NH⁷⁺ at a bond length of 0.6: bounding the mean distance from the nucleus of charge 1 from both sides by a moment bootstrap

An electron moves around two fixed nuclei on the z axis: A, of charge 7, at z = −0.3, and B, of charge 1, at z = 0.3. Its distances are a from A and b from B. E is the ground-state energy. In atomic units, without the constant Coulomb energy between A and B,
  H = −∇²/2 + V, with V = −7/a − 1/b.
Take it as known from a trial state that E ≤ −26.1733. The trial state's other means are not bounds, however. The task is to bound the mean distance from the nucleus of charge 1 in the exact state, without a basis set.

The configurations are |a − b| ≤ 0.6 ≤ a + b. Let c = (a² + b² − 0.36)/(2ab), the cosine of the angle between the directions to A and B. The lowest state is unique and has no nodes, so it is a function of a and b. With Δ = ∇²,
  |∇a|² = 1, |∇b|² = 1, ∇a·∇b = c, Δa = 2/a, Δb = 2/b.
The quantity to bound is the mean of O = b. In the trial state, which comes from a large variational calculation, this mean is about 0.629 (computed).

Let ψ be the lowest state, ⟨X⟩ the mean of X with weight |ψ|², and g = ∇ ln ψ. For any function f, ⟨f(H − E)⟩ = 0, which after integrating by parts reads
  ⟨f|g|²/2 + f(V − E) − Δf/4⟩ = 0.
For any vector field Y, integrating by parts gives
  ⟨Y·g + div Y/2⟩ = 0,
where div(h∇v) = ∇h·∇v + hΔv. Here Y and ∇f must stay bounded near the charges, have no jumps, and grow at most like a power, so that no boundary term is left. The bootstrap keeps a few of these identities, forgets that they come from a wave function, and allows any probability distribution of the configuration and of g that satisfies them. The bound is the most extreme mean of any allowed distribution. An identity that this distribution already satisfies can't improve it alone. One that it violates may not either, if other distributions tie with it. To prove a bound, add the identities with multipliers, so that f and Y become sums. Completing the square in g gives
  ⟨f(V − E) − Δf/4 + div Y/2 − |Y|²/(2f)⟩ ≤ 0, provided that f ≥ 0.
As f ≥ 0, this stays true with E raised to −26.1733. Call the function in these brackets U. Then if O + U ≥ C everywhere, ⟨O⟩ ≥ C, and if O − U ≤ C everywhere, ⟨O⟩ ≤ C. “Proved” means that this was verified rigorously for all configurations by Bernstein subdivision. Proved bounds are rounded outwards. Limits are for ε → 0⁺, and a vanishing probability can still add to a mean that is large there. The distributions are rounded, so they meet even the kept identities only to within about 3% of their terms.

Each round scans a list of 26 simple identities for single additions, taking each f with its matching Y. It also looks for groups, by adding all the identities up to some degree and, if they gain, dropping the least useful in turn. It sets aside additions that gain too little, are numerically doubtful, or would bring more than 6 new identities or 14 in all. Of the rest it keeps the one with the largest estimate of ln(old gap/new gap)/(n + 1), even if another has a better bound. Here n is the number of identities added, and the gap is to the trial state's mean of O. Any other additions shown are picked afterwards, and only if their bounds are worse and don't nearly tie. The tests on the distributions also come afterwards, and play no part in the choice.

First the lower bound. Start with (1), (2) and (3):
  (1) f = 1: ⟨|g|²⟩/2 − 7⟨1/a⟩ − ⟨1/b⟩ − E = 0.
  (2) Y = ∇a: ⟨∇a·g⟩ + ⟨1/a⟩ = 0.
  (3) Y = ∇b: ⟨∇b·g⟩ + ⟨1/b⟩ = 0.
With f = 0.0028 and Y = 0.02∇a + 0.01∇b, ⟨O⟩ ≥ 0.08 is proved.

Round 1. Some of the candidate identities:
  (4) f = b: ⟨b|g|²⟩/2 − ⟨1/b⟩/2 − 1 − 7⟨b/a⟩ − E⟨b⟩ = 0.
  (5) Y = b∇a: ⟨b∇a·g⟩ + ⟨b/a⟩ + ⟨c⟩/2 = 0.
  (6) Y = a∇a: ⟨a∇a·g⟩ + 3/2 = 0.
  (7) f = a: ⟨a|g|²⟩/2 − ⟨1/a⟩/2 − 7 − ⟨a/b⟩ − E⟨a⟩ = 0.
  (8) Y = a∇b: ⟨a∇b·g⟩ + ⟨a/b⟩ + ⟨c⟩/2 = 0.
  (9) Y = b∇b: ⟨b∇b·g⟩ + 3/2 = 0.
  (10) f = ab: ⟨ab|g|²⟩/2 − ⟨a/b⟩/2 − ⟨b/a⟩/2 − ⟨a⟩ − 7⟨b⟩ − ⟨c⟩/2 − E⟨ab⟩ = 0.
  (11) Y = ab∇a: ⟨ab∇a·g⟩ + 3⟨b⟩/2 + ⟨ac⟩/2 = 0.
  (12) Y = ab∇b: ⟨ab∇b·g⟩ + 3⟨a⟩/2 + ⟨bc⟩/2 = 0.
Adding identities to those kept so far would give (computed):
  (6), (7) and (8): ⟨O⟩ ≥ 0.53
  (4), (5), (6) and (9): ⟨O⟩ ≥ 0.59
  (10), (11) and (12): ⟨O⟩ ≥ 0.23
Keep (4), (5), (6) and (9). Leaving one of them out would give, for example (computed):
  (4), (5) and (6) alone: ⟨O⟩ ≥ 0.55
  (4), (5) and (9) alone: ⟨O⟩ ≥ 0.49
With f = 0.0387 + 0.0447b and Y = (0.16 − 0.04a + 0.5b)∇a + (0.072 − 0.02b)∇b, ⟨O⟩ ≥ 0.583 is proved.
The allowed distribution with the smallest ⟨O⟩ is about this one (computed), which no wave function has:
  probability 0.89 at a = 0.132, b = 0.608 (on the side of A), with g = −6.96∇a − 0.91∇b
  probability 0.11 at a = 0.662, b = 0.126 (on the side of B), with g = −4.43∇a − 1.57∇b
  probability 0.028ε at a = 1/ε, b = 1/ε + 0.6 (far away, on the axis, on the side of A), with g = −10.3∇a + 0.45∇b

Round 2. Some of the candidate identities, tested on this distribution with E = −26.1733:
  (13) f = a³: ⟨a³|g|²⟩/2 − 3⟨a⟩ − ⟨a³/b⟩ − 7⟨a²⟩ − E⟨a³⟩ = 0.
    Here the left side tends to +∞.
  (14) Y = a³∇a: ⟨a³∇a·g⟩ + 5⟨a²⟩/2 = 0.
    Here the left side tends to −∞.
  (15) Y = a³∇b: ⟨a³∇b·g⟩ + ⟨a³/b⟩ + 3⟨a²c⟩/2 = 0.
    Here the left side tends to −∞.
  (7) as above.
    Here the left side is 5.47 − 3.45 − 7.00 − 0.77 + 5.71 ≈ −0.04.
  (8) as above.
    Here the left side is −0.817 + 0.771 + 0.106 ≈ 0.060.
  (16) f = a²: ⟨a²|g|²⟩/2 − 3/2 − ⟨a²/b⟩ − 7⟨a⟩ − E⟨a²⟩ = 0.
    Here the left side tends to +∞.
  (17) Y = a²∇a: ⟨a²∇a·g⟩ + 2⟨a⟩ = 0.
    Here the left side tends to −∞.
  (18) Y = a²∇b: ⟨a²∇b·g⟩ + ⟨a²/b⟩ + ⟨ac⟩ = 0.
    Here the left side tends to −∞.
Adding identities to those kept so far would give (computed):
  (13), (14) and (15): ⟨O⟩ ≥ 0.613
  (7) and (8): no gain (meaning under about 1% of what is left to gain)
  (16), (17) and (18): ⟨O⟩ ≥ 0.610
  (8): no gain
Keep (13), (14) and (15). Leaving one of them out would give, for example (computed):
  (13) and (14) alone: ⟨O⟩ ≥ 0.593
  (13) and (15) alone: ⟨O⟩ ≥ 0.611
With f = 0.08014 − 0.0355b + 0.006a³ and Y = (0.472 − 0.02a − 0.1b − 0.2a³)∇a + (0.0206 − 0.007b + 0.2a³)∇b, ⟨O⟩ ≥ 0.6121 is proved.
The allowed distribution with the smallest ⟨O⟩ is about this one (computed), which no wave function has:
  probability 0.78591 at a = 0.21, b = 0.56 (on the side of A), with g = −6.8∇a − 0.31∇b
  probability 0.14 at a = 0.045, b = 0.645 (on the axis, on the side of A), with g = −7.1∇a − 0.28∇b
  probability 0.074 at a = 0.51, b = 1.11 (on the axis, on the side of A), with g = −7.81∇a − 0.95∇b
  probability 0.00009 at a = 2.3, b = 2.3 (in the midplane), with g = 31.3∇a − 34.1∇b
  probability 0.18ε at a = 0.6 + ε, b = ε (at B), with g = −5.12∇a − 0.78∇b

Round 3. Some of the candidate identities, tested on this distribution with E = −26.1733:
  (19) Y = b²∇b: ⟨b²∇b·g⟩ + 2⟨b⟩ = 0.
    Here the left side is −1.29 + 1.23 ≈ −0.06.
  (8) as above.
    Here the left side is −0.418 + 0.447 + 0.103 ≈ 0.132.
Adding identities to those kept so far would give (computed):
  (19): ⟨O⟩ ≥ 0.6137
  (8): ⟨O⟩ ≥ 0.6203
Keep (8). With f = 0.10586 − 0.0613b + 0.012a³ and Y = (0.712 − 0.02a − 0.38b − 0.25a³)∇a + (−0.0173 + 0.11a + 0.009b + 0.24a³)∇b, ⟨O⟩ ≥ 0.62 is proved.
The allowed distribution with the smallest ⟨O⟩ is about this one (computed), which no wave function has:
  probability 0.606 at a = 0.215, b = 0.553 (on the side of A), with g = −6.87∇a − 0.19∇b
  probability 0.15 at a = 0.054, b = 0.654 (on the axis, on the side of A), with g = −7.03∇a + 0.083∇b
  probability 0.14 at a = 0.385, b = 0.985 (on the axis, on the side of A), with g = −6.84∇a − ∇b
  probability 0.089 at a = 0.085, b = 0.536 (on the side of A), with g = −6.94∇a + 0.041∇b
  probability 0.015 at a = 0.744, b = 0.144 (on the axis, on the side of B), with g = −5.29∇a − 1.61∇b

Round 4. Some of the candidate identities, tested on this distribution with E = −26.1733:
  (20) Y = b²∇a: ⟨b²∇a·g⟩ + ⟨b²/a⟩ + ⟨bc⟩ = 0.
    Here the left side is −2.96 + 2.70 + 0.19 ≈ −0.07.
  (17) as above.
    Here the left side is −0.420 + 0.422 ≈ 0.002.
  (7) as above.
    Here the left side is 5.37 − 3.51 − 7.00 − 0.39 + 5.52 ≈ −0.01.
  (12) as above.
    Here the left side is −0.441 + 0.317 + 0.096 ≈ −0.028.
Adding identities to those kept so far would give (computed):
  (20): ⟨O⟩ ≥ 0.6226
  (17): no gain
  (7): no gain
  (12): ⟨O⟩ ≥ 0.6210
Keep (20). With f = 0.10273 − 0.0641b + 0.013a³ and Y = (0.648 − 0.015a − 0.3b − 0.05b² − 0.14a³)∇a + (−0.0103 + 0.07a + 0.004b + 0.21a³)∇b, ⟨O⟩ ≥ 0.6223 is proved.

Now the upper bound. Start with (1), (2) and (3).
No bound is found with these alone, so the search first adds (19), (20) and (21):
  (21) f = b²: ⟨b²|g|²⟩/2 − 3/2 − 7⟨b²/a⟩ − ⟨b⟩ − E⟨b²⟩ = 0.
With f = 0.002 + 0.067b² and Y = (0.0486 + 0.38b²)∇a + (0.002 + 0.035b²)∇b, ⟨O⟩ ≤ 0.6456 is proved.
The allowed distribution with the largest ⟨O⟩ is about this one (computed), which no wave function has:
  probability 0.65 at a = 0.171, b = 0.681 (on the side of A), with g = −6.8∇a − 0.55∇b
  probability 0.25 at a = 0.0935, b = 0.5065 (between A and B, on the side of A), with g = −7.61∇a − 0.57∇b
  probability 0.1 at a = 0.164, b = 0.764 (on the axis, on the side of A), with g = −6.58∇a − 0.55∇b
  probability 0.22ε at a = 0.6 + ε, b = ε (at B), with g = −24.3∇a − ∇b

Round 1. Some of the candidate identities, tested on this distribution with E = −26.1733:
  (9) as above.
    Here the left side is −1.62 + 1.50 ≈ −0.12.
  (7) as above.
    Here the left side is 3.82 − 3.54 − 7.00 − 0.36 + 3.95 ≈ −3.13.
  (6) as above.
    Here the left side is −1.07 + 1.50 ≈ 0.43.
  (8) as above.
    Here the left side is −0.445 + 0.363 + 0.111 ≈ 0.029.
  (16) as above.
    Here the left side is 0.61 − 1.50 − 0.11 − 1.06 + 0.63 ≈ −1.43.
  (17) as above.
    Here the left side is −0.170 + 0.302 ≈ 0.132.
  (18) as above.
    Here the left side is −0.088 + 0.115 + 0.056 ≈ 0.083.
Adding identities to those kept so far would give (computed):
  (7) and (9): ⟨O⟩ ≤ 0.6374
  (6), (7) and (8): ⟨O⟩ ≤ 0.6400
  (16), (17) and (18): ⟨O⟩ ≤ 0.6387
Keep (7) and (9). Leaving one of them out would give, for example (computed):
  (9) alone: ⟨O⟩ ≤ 0.6432
  (7) alone: ⟨O⟩ ≤ 0.6408
With f = 0.02324 − 0.00183a + 0.0563b² and Y = (0.196 + 0.3b²)∇a + (0.0222 − 0.07b + 0.08b²)∇b, ⟨O⟩ ≤ 0.6378 is proved.
The allowed distribution with the largest ⟨O⟩ is about this one (computed), which no wave function has:
  probability 0.609 at a = 0.114, b = 0.558 (on the side of A), with g = −7.14∇a − 0.2∇b
  probability 0.33 at a = 0.196, b = 0.796 (on the axis, on the side of A), with g = −6.59∇a − 0.29∇b
  probability 0.061 at a = 1.2, b = 0.6 (on the axis, on the side of B), with g = −7.36∇a − 0.22∇b
  probability 0.088ε at a = 0.6 + ε, b = ε (at B), with g = −8.85∇a − ∇b

Round 2. Some of the candidate identities, tested on this distribution with E = −26.1733:
  (22) f = b³: ⟨b³|g|²⟩/2 − 3⟨b⟩ − 7⟨b³/a⟩ − ⟨b²⟩ − E⟨b³⟩ = 0.
    Here the left side is 7.0 − 1.9 − 12.5 − 0.4 + 7.5 ≈ −0.3.
  (23) Y = b³∇a: ⟨b³∇a·g⟩ + ⟨b³/a⟩ + 3⟨b²c⟩/2 = 0.
    Here the left side is −1.99 + 1.79 + 0.27 ≈ 0.07.
  (4) as above.
    Here the left side is 15.8 − 0.8 − 1.0 − 30.5 + 16.7 ≈ 0.2.
  (5) as above.
    Here the left side is −4.49 + 4.35 + 0.11 ≈ −0.03.
  (8) as above.
    Here the left side is −0.875 + 0.380 + 0.110 ≈ −0.385.
  (24) Y = b³∇b: ⟨b³∇b·g⟩ + 5⟨b²⟩/2 = 0.
    Here the left side is −1.05 + 1.05 ≈ 0.00.
Adding identities to those kept so far would give (computed):
  (4) and (5): ⟨O⟩ ≤ 0.6368
  (5): ⟨O⟩ ≤ 0.6368
  (8): ⟨O⟩ ≤ 0.6370
  (22), (23) and (24): ⟨O⟩ ≤ 0.6351
Keep (22), (23) and (24). Leaving one of them out would give, for example (computed):
  (22) and (23) alone: ⟨O⟩ ≤ 0.6369
  (22) and (24) alone: no gain
With f = 0.015635 − 0.0018a + 0.05476b² + 0.0042b³ and Y = (0.148 + 0.25b² + 0.07b³)∇a + (0.0151 − 0.07b + 0.126b² − 0.04b³)∇b, ⟨O⟩ ≤ 0.6353 is proved.
The allowed distribution with the largest ⟨O⟩ is left out, because once rounded it would make an addition that gains look useless.

Round 3. Adding identities to those kept so far would give (computed):
  (4), (5) and (8): ⟨O⟩ ≤ 0.6324
  (6): ⟨O⟩ ≤ 0.6341
  (5): ⟨O⟩ ≤ 0.6336
Keep (4), (5) and (8). Leaving one of them out would give, for example (computed):
  (4) and (8) alone: ⟨O⟩ ≤ 0.6330
  (4) and (5) alone: ⟨O⟩ ≤ 0.6334
With f = 0.03101 − 0.0016a + 0.12b − 0.12213b² + 0.09b³ and Y = (0.215 + b − 1.22b² + 0.8b³)∇a + (0.1035 − 0.01a − 0.366b + 0.453b² − 0.15b³)∇b, ⟨O⟩ ≤ 0.6326 is proved.

Together, 0.6223 ≤ ⟨O⟩ ≤ 0.6326.